Two electrons in a harmonic trap with a dimple, in one dimension

Two electrons (ħ = m = 1) move in the continuum on the whole line, in the potential v(x) = 0.125x² − 2 exp(−x²/0.25). They have the softened Coulomb repulsion w(r) = 1/√(r² + 0.25). E is the lowest singlet, and E′ the lowest triplet.

Bounds, including those on v, orbital energies and Onsager's cost, are rounded outwards (lower ones down, upper ones up). Gaps and the percentage recovered come from the printed numbers.

Cutting the line at ±7 with Neumann conditions can only lower E, and v ≥ 6.124 outside. With one or two electrons out there, their repulsion dropped and the rest bounded as below, the energy is at least −0.661 + 6.124 = 5.463 or 2 × 6.124 = 12.248. So a lower bound for |x| < 7 holds on the whole line, up to 5.463.

Inside the cuts, orbitals 1 to 7 have energies of at least −0.661, 0.655, 1.064, 1.647, 2.117, 2.652, 3.142. Dropping w gives E ≥ −2 × 0.661 = −1.322.

Onsager: w is positive definite, so the two electrons with countercharges 0.8 and 0.8 at −0.5 and 0.5 have energy ≥ 0, self-terms included. In place of their repulsion, v gains 0.8w(|x + 0.5|) + 0.8w(|x − 0.5|), at a cost of ½(2 + 0.8² + 0.8²)w(0) + 0.64w(1) ≤ 3.853. The new levels inside the cuts give E ≥ 2 × 1.392 − 3.853 = −1.069, recovering 20% of w's effect (about 1.26).

A preliminary trial state gives E ≤ −0.05. Bazley's inequality w ≥ P[P(w + c)⁻¹P]⁻¹P − c holds for any projection P and shift c > 0. If P keeps the orbital products with energy under the cutoff −0.05 + c, all others stay at or above −0.05, and a finite matrix gives the bound. For the orbitals (1,1) alone, ⟨w⟩ ≈ 1.350 would become 1/0.6689 − 0.3 ≈ 1.195 at c = 0.3. The cutoff 0.25 keeps (1,1) and (1,2), where 1/(w + 0.3) ≈ [[0.669, 0], [0, 0.927]]. From unrounded entries and orbital energies, H becomes [[−0.126, 0], [0, 0.774]], which gives −0.126. The best trial state's main configurations in the first eight orbitals have these uncertified weights.
orbitals | energy | in that matrix's lowest state | in the best trial state
(1,1) | −2 × 0.661 = −1.322 | 1.0000 | 0.9469
(1,3) | −0.661 + 1.064 = 0.403 | left out | 0.0404
(2,2) | 2 × 0.655 = 1.310 | left out | 0.0065
(1,5) | −0.661 + 2.117 = 1.456 | left out | 0.0024
(2,4) | 0.655 + 1.647 = 2.302 | left out | 0.0016
(1,7) | −0.661 + 3.142 = 2.481 | left out | 0.0004
(2,6) | 0.655 + 2.652 = 3.307 | left out | 0.0003
all others | – | under 0.0005 | 0.0015

Rayleigh–Ritz with walls at ±7 gives upper bounds, and gaps are relative to w's effect, 1.26.
c | cutoff | Neumann states | lower | upper | gap | time
0.3 | 0.25 | 2 | −0.13 | 0.03 | 13% | 30 ms
1.5 | 1.45 | 5 | −0.074 | −0.037 | 2.9% | 30 ms
3 | 2.95 | 13 | −0.063 | −0.049 | 1.1% | 30 ms
5 | 4.95 | 32 | −0.0598 | −0.0549 | 0.39% | 30 ms
10 | 9.95 | 105 | −0.05835 | −0.05749 | 0.068% | 50 ms
30 | 29.95 | 434 | −0.058090 | −0.058065 | 0.0020% | 0.24 s
So −0.058090 ≤ E ≤ −0.058065. The trial state has ⟨w⟩ ≈ 1.15 and largest natural occupations 1.978, 0.018, 0.004, under 0.001.

The same method encloses the other state.
state | bound without w (inside the cuts) | main orbitals and weight | lower | upper | minus E
lowest triplet | −0.006 | (1,2), 96% | 0.6120674 | 0.6120736 | [0.6701324, 0.6701636]

Other repulsions give:
w | E | E′ − E
0.1/√(r² + 0.25) | [−1.18647, −1.18646] | [1.24747, 1.24749]
0.25/√(r² + 0.25) | [−0.98778, −0.98777] | [1.14588, 1.14591]
0.5/√(r² + 0.25) | [−0.66497, −0.66495] | [0.98016, 0.98019]
1.5/√(r² + 0.25) | [0.47884, 0.47888] | [0.40821, 0.40827]